A ferromagnet with one antiferromagnetic bond on a graph of five sites and seven bonds

For spins ½, Dᵢⱼ = 1/4 − Sᵢ·Sⱼ projects a pair on its singlet. Up to which K is the polarized state, of energy 0, a ground state?
  (a) H = D₁₃ + D₂₃ + D₂₄ + D₂₅ + D₃₄ + D₃₅ − K·D₁₂
  (b) H = D₁₂ + D₁₃ + D₂₄ + D₂₅ + D₃₄ + D₃₅ − K·D₂₃
  (c) H = 3D₁₂ + 3D₁₃ + 3D₂₃ + 3D₂₄ + 3D₃₄ + 2D₃₅ − K·D₂₅
  (d) H = 2D₁₃ + 3D₂₃ + 2D₂₄ + 2D₂₅ + 2D₃₄ + 2D₃₅ − K·D₁₂

Bounds are rounded outwards (lower ones down, upper ones up).

(a) By the octopus inequality of Caputo, Liggett and Richthammer, a star of positive couplings obeys Σᵢ JᵢDₖᵢ ≥ Σ JᵢJⱼDᵢⱼ/ΣJ, summed over the pairs of its ends, just as a star of conductances equals a mesh. Remove sites 4, 5 and 3 in turn:
  D₂₄ + D₃₄ ≥ (1/2)D₂₃, making (3/2)D₂₃
  D₂₅ + D₃₅ ≥ (1/2)D₂₃, making 2D₂₃
  D₁₃ + 2D₂₃ ≥ (2/3)D₁₂
So H ≥ (2/3 − K)D₁₂, whatever the number of flipped spins.

One flipped spin with amplitudes cᵢ has 2⟨ψ|Dᵢⱼ|ψ⟩ = (cᵢ − cⱼ)². Take the network's voltages, in reverse order: c₁ = 6, c₂ = 0,
  c₃ = (c₁ + 2c₂)/3 = 2
  c₅ = (c₂ + c₃)/2 = 1
  c₄ = (c₂ + c₃)/2 = 1
Then 2⟨ψ|H|ψ⟩ = 4² + 2² + 1² + 1² + 1² + 1² − 6²K = 24 − 36K. The threshold is exactly K = 2/3 ≈ 0.6667.

Subtracting the mean of c leaves this unchanged, and makes the squared norm 42 − 10²/5 = 22. At K = 1, then, the ground-state energy is at least 2/3 − 1 = −1/3 ≥ −0.3334 and at most (24 − 36)/(2·22) = −3/11 ≤ −0.2727. Numerically (uncertified) it is −0.281.

(b) Remove sites 1, 4 and 5 in turn:
  D₁₂ + D₁₃ ≥ (1/2)D₂₃
  D₂₄ + D₃₄ ≥ (1/2)D₂₃, making D₂₃
  D₂₅ + D₃₅ ≥ (1/2)D₂₃, making (3/2)D₂₃
So H ≥ (3/2 − K)D₂₃.

The voltages are c₂ = 2, c₃ = 0,
  c₅ = (c₂ + c₃)/2 = 1
  c₄ = (c₂ + c₃)/2 = 1
  c₁ = (c₂ + c₃)/2 = 1
Then 2⟨ψ|H|ψ⟩ = 1² + 1² + 1² + 1² + 1² + 1² − 2²K = 6 − 4K. The threshold is exactly K = 3/2 = 1.5.

The squared norm becomes 7 − 5²/5 = 2. At K = 2, then, the ground-state energy is at least 3/2 − 2 = −1/2 = −0.5 and at most (6 − 8)/(2·2) = −1/2 = −0.5. Numerically it is −0.500.

(c) Remove sites 1, 4 and 3 in turn:
  3D₁₂ + 3D₁₃ ≥ (3/2)D₂₃, making (9/2)D₂₃
  3D₂₄ + 3D₃₄ ≥ (3/2)D₂₃, making 6D₂₃
  6D₂₃ + 2D₃₅ ≥ (3/2)D₂₅
So H ≥ (3/2 − K)D₂₅.

The voltages are c₂ = 8, c₅ = 0,
  c₃ = (3c₂ + c₅)/4 = 6
  c₄ = (c₂ + c₃)/2 = 7
  c₁ = (c₂ + c₃)/2 = 7
Then 2⟨ψ|H|ψ⟩ = 3·1² + 3·1² + 3·2² + 3·1² + 3·1² + 2·6² − 8²K = 96 − 64K. The threshold is exactly K = 3/2 = 1.5.

The squared norm becomes 198 − 28²/5 = 206/5. At K = 2, then, the ground-state energy is at least 3/2 − 2 = −1/2 = −0.5 and at most (96 − 128)/(2·(206/5)) = −40/103 ≤ −0.3883. Numerically it is −0.396.

(d) Remove sites 4, 5 and 3 in turn:
  2D₂₄ + 2D₃₄ ≥ D₂₃, making 4D₂₃
  2D₂₅ + 2D₃₅ ≥ D₂₃, making 5D₂₃
  2D₁₃ + 5D₂₃ ≥ (10/7)D₁₂
So H ≥ (10/7 − K)D₁₂.

The voltages are c₁ = 7, c₂ = 0,
  c₃ = (2c₁ + 5c₂)/7 = 2
  c₅ = (c₂ + c₃)/2 = 1
  c₄ = (c₂ + c₃)/2 = 1
Then 2⟨ψ|H|ψ⟩ = 2·5² + 3·2² + 2·1² + 2·1² + 2·1² + 2·1² − 7²K = 70 − 49K. The threshold is exactly K = 10/7 ≈ 1.4286.

The squared norm becomes 55 − 11²/5 = 154/5. At K = 2, then, the ground-state energy is at least 10/7 − 2 = −4/7 ≥ −0.5715 and at most (70 − 98)/(2·(154/5)) = −5/11 ≤ −0.4545. Numerically it is −0.467.